An infinite chain with unequal bonds of BeS, with a cell of 8.7 bohr and model ions

The chain runs along x with period a = 8.7 bohr, and each cell holds Be at (0, 0, 0) and S at (0.4, 0, 0), given as (x/a, y, z) with y and z in bohr. The atoms are clamped model ions, with Z = 2, r_c = 1 for Be, and Z = 6, r_c = 0.8 for S. They repel as point charges, and attract an electron by −Z[erf(2r/r_c + 2) + erf(2r/r_c − 2)]/2r. Electrons, N = 8 per cell, move in all of three-dimensional space with kinetic energy p²/2 and repulsion 1/r (atomic units). Bound the ground-state energy per cell, e, in the limit of long periodic supercells. Then do the same for a second geometry (zigzag chain), with N = 8. That chain runs along x with period a = 6.6 bohr, and each cell holds Be at (0, 1, 0) and S at (1/2, −1, 0), given as (x/a, y, z) with y and z in bohr.

Bounds are rounded outwards (lower ones down, upper ones up). Gaps, percentages and bounds on energy differences come from the printed numbers.

From below. Replace the repulsion by erf(r/s)/r with s = 1.5, which is smaller and has a positive Fourier transform. Its energy then lies above its tangent at any reference charge (Onsager). Neutralize each ion by Gaussian clouds ∝ exp(−r²/w²), with the charges Be 2 (w = 2.7); S 6 (w = 1.6). The electrons become independent, and a cloud of charge q adds q erf(r/√(w² + s²))/r to its ion's potential, which makes it short-ranged:

r | 0.4 | 0.9 | 2 | 3 | 4
Be | 0.50 | −0.15 | −0.36 | −0.11 | −0.034
S | 1.9 | −1.3 | −0.59 | −0.11 | −0.015

The constants per cell are −N/(s√π) = −3.009 for the electrons' self-energy, −8.032 for the clouds', and 0.621 from the leftover repulsions Σqq′ erfc(d/√(w² + w′² + s²))/d between sites at distance d. They come from these pairs, at unrounded d:

pair | d | number per cell | energy
Be–S | 3.480 | 1 | 0.542
Be–S | 5.220 | 1 | 0.078
Be–Be | 8.700 | 1 | 0.001
others | – | – | 2×10⁻⁵

Neumann walls can only lower the levels, so cut space at a centred tube of cross-section 12 × 12. Outside it the potential exceeds −0.0022, so nothing there lies below the Fermi level, −0.144. Each screened ion's potential is negative from the walls on, so adding its mirror images lowers the potential inside and makes it periodic. Those bands are certified with 4392 cosine and plane waves, where a Schur complement for the others costs 0.0037, and on 14 k-points, where concavity in k costs 0.0027. With both allowances they sum to at least −2.384, and the occupied ones, with all but the farthest waves' part of that complement, are:

band | parity | near k = 0 | sampled range | electrons | energy
1 | even in y, even in z | −0.652 | −0.652 to −0.650 | 2 | −1.301
2 | even in y, even in z | −0.220 | −0.262 to −0.220 | 2 | −0.485
3 | even in y, odd in z | −0.153 | −0.153 to −0.144 | 2 | −0.297
4 | odd in y, even in z | −0.153 | −0.153 to −0.144 | 2 | −0.297
The energies total −2.380. Concavity, the farthest waves and rounding take off another 0.004.

From above. Take Bloch orbitals that vanish on the walls (3839 waves, periodic parts frozen around each of 5 k-points). Confining the electric field to the tube can only raise its energy (Thomson), which bounds the electrostatics by an Ewald sum over mirror images, whose cores only repel. The freezing damps exchange at separation r by no more than a factor 1 − (r/23)², and what lies beyond is negative and dropped.

trial state | kinetic | ions and Hartree ≤ | exchange ≤ | e ≤ | time
unpolarized | 3.747 | −11.950 | −2.310 | −10.51 | 4 s

The lower bound depends on the clouds as follows, each with its own s. The sums list the three constants in the order above, and gaps are relative to the trial state's exchange energy.

clouds | s | constants + bands | e ≥ | gap to −10.51, over 2.310 | time
points (w = 0) | 2.3 | −1.962 − 9.812 + 0.115 − 2.435 | −14.10 | 155% | 12 s
Be 2 (w = 2.7); S 6 (w = 1.6) | 1.5 | −3.009 − 8.032 + 0.621 − 2.384 | −12.81 | 100% | 13 s
Be 1 (w = 2.3) + 1 (w = 3.3); S 6 (w = 1.6) | 1.5 | −3.009 − 8.017 + 0.676 − 2.454 | −12.81 | 100% | 15 s

At fixed clouds, s trades two losses, measured here in the best trial state: the dropped repulsion erfc(r/s)/r, mirror images included, and the energy of the density's fluctuations about its mean.

s | dropped repulsion | fluctuations | constants + bands | e ≥
0.68 | 0.194 | 4.50 | −6.638 − 9.178 + 0.483 − 0.584 | −15.92
1 | 0.418 | 2.52 | −4.514 − 8.782 + 0.524 − 0.954 | −13.73
1.5 | 0.920 | 1.27 | −3.009 − 8.032 + 0.621 − 2.384 | −12.81
1.9 | 1.41 | 0.814 | −2.376 − 7.403 + 0.723 − 3.987 | −13.05
2.2 | 1.81 | 0.610 | −2.052 − 6.948 + 0.814 − 5.256 | −13.45

The walls can also be moved in. The spreads are the electrons' uncertified rms y and z.

tube | potential outside ≥ | e ≥ (Neumann) | spread | e ≤ (Dirichlet) | spread
7 × 7 | −0.11 | −13.04 | 1.37, 1.37 | −10.18 | 1.18, 1.18
10 × 10 | −0.011 | −12.83 | 1.36, 1.36 | −10.48 | 1.32, 1.32
12 × 12 | −0.0022 | −12.81 | 1.33, 1.33 | −10.51 | 1.36, 1.36

So −12.81 ≤ e ≤ −10.51, a gap of 0.288 per electron. Per cell it is 100% of the trial exchange energy and 22% of the upper bound's size. Narrowing the tube to 7 × 7 costs 0.23 below and 0.33 above. At s = 1.5 the two losses make up 40.0% and 55.2% of the gap, and the band sum's allowances 0.3%, which leaves 4.5% for the rest.

The second chain. With s = 1.5 and the clouds Be 2 (w = 2.5); S 6 (w = 1.6), the pair terms include 0.627 from 2 Be–S at 3.859, 0.009 from 1 Be–Be at 6.600 and 0.003 from 1 S–S at 6.600. In a tube of 14 × 12, the floor outside is −0.0014 and the bands fill to −0.129:

band | parity | near k = 0 | sampled range | electrons | energy
1 | even in z | −0.656 | −0.656 to −0.638 | 2 | −1.295
2 | even in z | −0.195 | −0.295 to −0.195 | 2 | −0.487
3 | even in z | −0.165 | −0.181 to −0.158 | 2 | −0.339
4 | odd in z | −0.161 | −0.161 to −0.129 | 2 | −0.292
The energies total −2.413. Concavity, the farthest waves and rounding take off another 0.004.

trial state | kinetic | ions and Hartree ≤ | exchange ≤ | e ≤ | time
unpolarized | 3.795 | −12.014 | −2.332 | −10.55 | 2 s

clouds | s | constants + bands | e ≥ | gap to −10.55, over 2.332 | time
points (w = 0) | 2.2 | −2.052 − 10.258 + 0.082 − 1.933 | −14.17 | 155% | 8 s
Be 2 (w = 2.5); S 6 (w = 1.6) | 1.5 | −3.009 − 8.069 + 0.639 − 2.417 | −12.86 | 99% | 8 s
Be 1.1 (w = 2.3) + 0.9 (w = 2.7); S 6 (w = 1.6) | 1.5 | −3.009 − 8.074 + 0.633 − 2.407 | −12.86 | 99% | 8 s

s | dropped repulsion | fluctuations | constants + bands | e ≥
0.68 | 0.197 | 4.48 | −6.638 − 9.223 + 0.461 − 0.546 | −15.95
1 | 0.428 | 2.51 | −4.514 − 8.824 + 0.514 − 0.926 | −13.75
1.5 | 0.947 | 1.26 | −3.009 − 8.069 + 0.639 − 2.417 | −12.86
1.9 | 1.47 | 0.807 | −2.376 − 7.436 + 0.777 − 4.076 | −13.12
2.2 | 1.89 | 0.605 | −2.052 − 6.978 + 0.901 − 5.396 | −13.53

tube | potential outside ≥ | e ≥ (Neumann) | spread | e ≤ (Dirichlet) | spread
9 × 7 | −0.093 | −13.01 | 1.60, 1.35 | −10.32 | 1.51, 1.18
12 × 10 | −0.0078 | −12.87 | 1.57, 1.33 | −10.53 | 1.59, 1.32
14 × 12 | −0.0014 | −12.86 | 1.55, 1.32 | −10.55 | 1.61, 1.36

So −12.86 ≤ e ≤ −10.55, a gap of 0.289 per electron. Per formula unit, the second energy minus the first lies between −2.35 and 2.26, though the upper bounds alone differ by −0.04.